Bounds on the magnetization of the Hubbard model on the triangular tube at n = 1

Spin-½ electrons move on an infinite one-dimensional lattice with sites A, B and C in each cell. Each cell's bonds, with the far end's cell offset in brackets, are of two types:
  α (legs): A–A(1), B–B(1), C–C(1), with t = 1
  β (rungs): A–B, A–C, B–C, with t = 0.5
Each site has four bonds.

  H = −Σ_bonds t T_ij + Σ_sites U d_i,

with T_ij = Σ_σ (c†_iσ c_jσ + h.c.), n_i = n_i↑ + n_i↓ and d_i = n_i↑ n_i↓. Here U = 2. There is n = 1 electron per site. Let m be twice the total Sᶻ per site, and e(m) the lowest energy per site at that m. How large can m be in a ground state, with and without a field term −b m?

Bounds are rounded outwards (lower ones down, upper ones up), the lines' intercepts down and trial values Φ up. Percentages come from the printed numbers, and the percentage of saturation is rounded up.

Lower bounds come from Anderson's argument. In a symmetry-averaged state equivalent terms have equal means, so one cell of H − μ Σ n_i − 2bSᶻ has the same mean as any cluster operator h with the same total coefficient for each type of term. That mean is at least the lowest level of h over all particle numbers. All sites are equivalent. The coefficients are optimized on the sites A0 B0 C0 A1, and then on A0 B0 C0 A1 B1 C1 A2, there with T_ij and S_i·S_j allowed on further pairs (S_i the spin at i), in 5 s a point. Sites are named by position, so B1 is site B of cell 1. Upper bounds are from matrix-product states of bond dimension up to 56. The gap between the two is given relative to the energy 0.844 that the lowest trial state gains over uncorrelated sites, filled at random so as to minimize just the on-site terms. These have energy 0.

At m = 1/9, with sites numbered from 1 as listed, the coefficients on four sites, at μ = 1.04 and b = 0.93, round to
  h = −3 T_14 − 1.4(T_12 + T_13)/2 − 0.1 T_23 + 3.78 d_1 + 0.03(d_2 + d_3)/2 + 2.19 d_4 − 1.89 n_1 − 0.21(n_2 + n_3)/2 − 1.02 n_4 − 3.14 Sᶻ_1 + 0.02(Sᶻ_2 + Sᶻ_3)/2 − 2.46 Sᶻ_4.
With 0, 1, 2, … electrons the lowest levels are about 0.00, −6.02, −7.99, −8.321, −8.328, −8.331, −8.316, −6.31, −0.24. The proved minimum gives e ≥ [−8.3308 + 1.04 × 3 + 0.93 × 1/3]/3 ≥ −1.634. A separate certificate, not shown, has less rounded coefficients, and its own minimum over all particle numbers gives −1.632.

At m = 7/9, the coefficients on four sites, at μ = 0.88 and b = 2.1, round to
  h = −3 T_14 − 1.08(T_12 + T_13)/2 − 0.42 T_23 + 3.68 d_1 + 0.67(d_2 + d_3)/2 + 1.65 d_4 − 1.72 n_1 − 0.02(n_2 + n_3)/2 − 0.9 n_4 − 5.83 Sᶻ_1 − 1.91(Sᶻ_2 + Sᶻ_3)/2 − 4.86 Sᶻ_4.
The levels are about 0.00, −7.11, −8.47, −8.938, −8.945, −8.86, −7.70, −6.48, 0.72. The proved minimum gives e ≥ [−8.9451 + 0.88 × 3 + 2.1 × 7/3]/3 ≥ −0.469. A separate certificate with less rounded coefficients gives −0.468.

The table's other lower bounds, including all those on 7 sites, come from separate certificates that are not shown. Unless stated otherwise, what follows uses the better lower bound in each row. Full polarization is m = 1. Each certificate holds at every m, as a line of slope b below e(m).
m | lower bound, 4 sites | lower bound, 7 sites | upper bound | gap | the better bound's line
0 | −1.676 | −1.127 | −0.844 | 34% | −1.127
1/9 | −1.632 | −1.121 | −0.824 | 35% | −1.134 + 0.113m
1/3 | −1.336 | −1.034 | −0.722 | 37% | −1.289 + 0.763m
5/9 | −0.935 | −0.793 | −0.609 | 22% | −1.595 + 1.443m
2/3 | −0.701 | −0.632 | −0.505 | 15% | −1.61 + 1.467m
7/9 | −0.468 | −0.436 | −0.374 | 7.3% | −1.96 + 1.959m
The fully polarized state is a single product state, with e(1) = 0 exactly.

Without a field, no line may lie above a trial energy at the ground state's m. Here the state with m = 0 reaches −0.844, so m ≤ (−0.844 + 1.595)/1.443 ≤ 0.53. That is 53% of saturation at most. By convexity and spin reversal e(0) is the minimum, so full polarization costs at least 0.000 + 0.844 = 0.844 and at most 0.000 + 1.127 = 1.127 per site. To beat the state with m = 7/9, saturation needs b ≥ (0.000 + 0.374)/(2/9) ≥ 1.683.

In a field, m minimizes e − bm. A line a + sm and a trial value Φ of e − bm then require a + (s − b)m ≤ Φ.
  At b = 0.4 the state with m = 1/9 reaches −0.868, so m ≤ (−0.868 + 1.610)/(1.467 − 0.4) ≤ 0.70.
  At b = 0.8 the state with m = 5/9 reaches −1.053, so m ≤ (−1.053 + 1.960)/(1.959 − 0.8) ≤ 0.79.
  At b = 1.2 the state with m = 7/9 reaches −1.307, so m ≥ (−1.307 + 1.134)/(0.113 − 1.2) ≥ 0.15 and m ≤ (−1.307 + 1.960)/(1.959 − 1.2) ≤ 0.87.
  At b = 1.6 the state with m = 7/9 reaches −1.618, so m ≥ (−1.618 + 1.289)/(0.763 − 1.6) ≥ 0.39 and m ≤ (−1.618 + 1.960)/(1.959 − 1.6) ≤ 0.96.

Convexity also brackets the field that holds a given m between chords (lower limits under 0.01 are left out):
  m = 1/9: b ≤ (−0.505 + 1.121)/(5/9) ≤ 1.11
  m = 1/3: b ≤ (−0.374 + 1.034)/(4/9) ≤ 1.49
  m = 5/9: b ≥ (−0.793 + 0.844)/(5/9) ≥ 0.09 and b ≤ (0.000 + 0.793)/(4/9) ≤ 1.79
  m = 2/3: b ≥ (−0.632 + 0.824)/(5/9) ≥ 0.34 and b ≤ (0.000 + 0.632)/(1/3) ≤ 1.90
  m = 7/9: b ≥ (−0.436 + 0.609)/(2/9) ≥ 0.77 and b ≤ (0.000 + 0.436)/(2/9) ≤ 1.97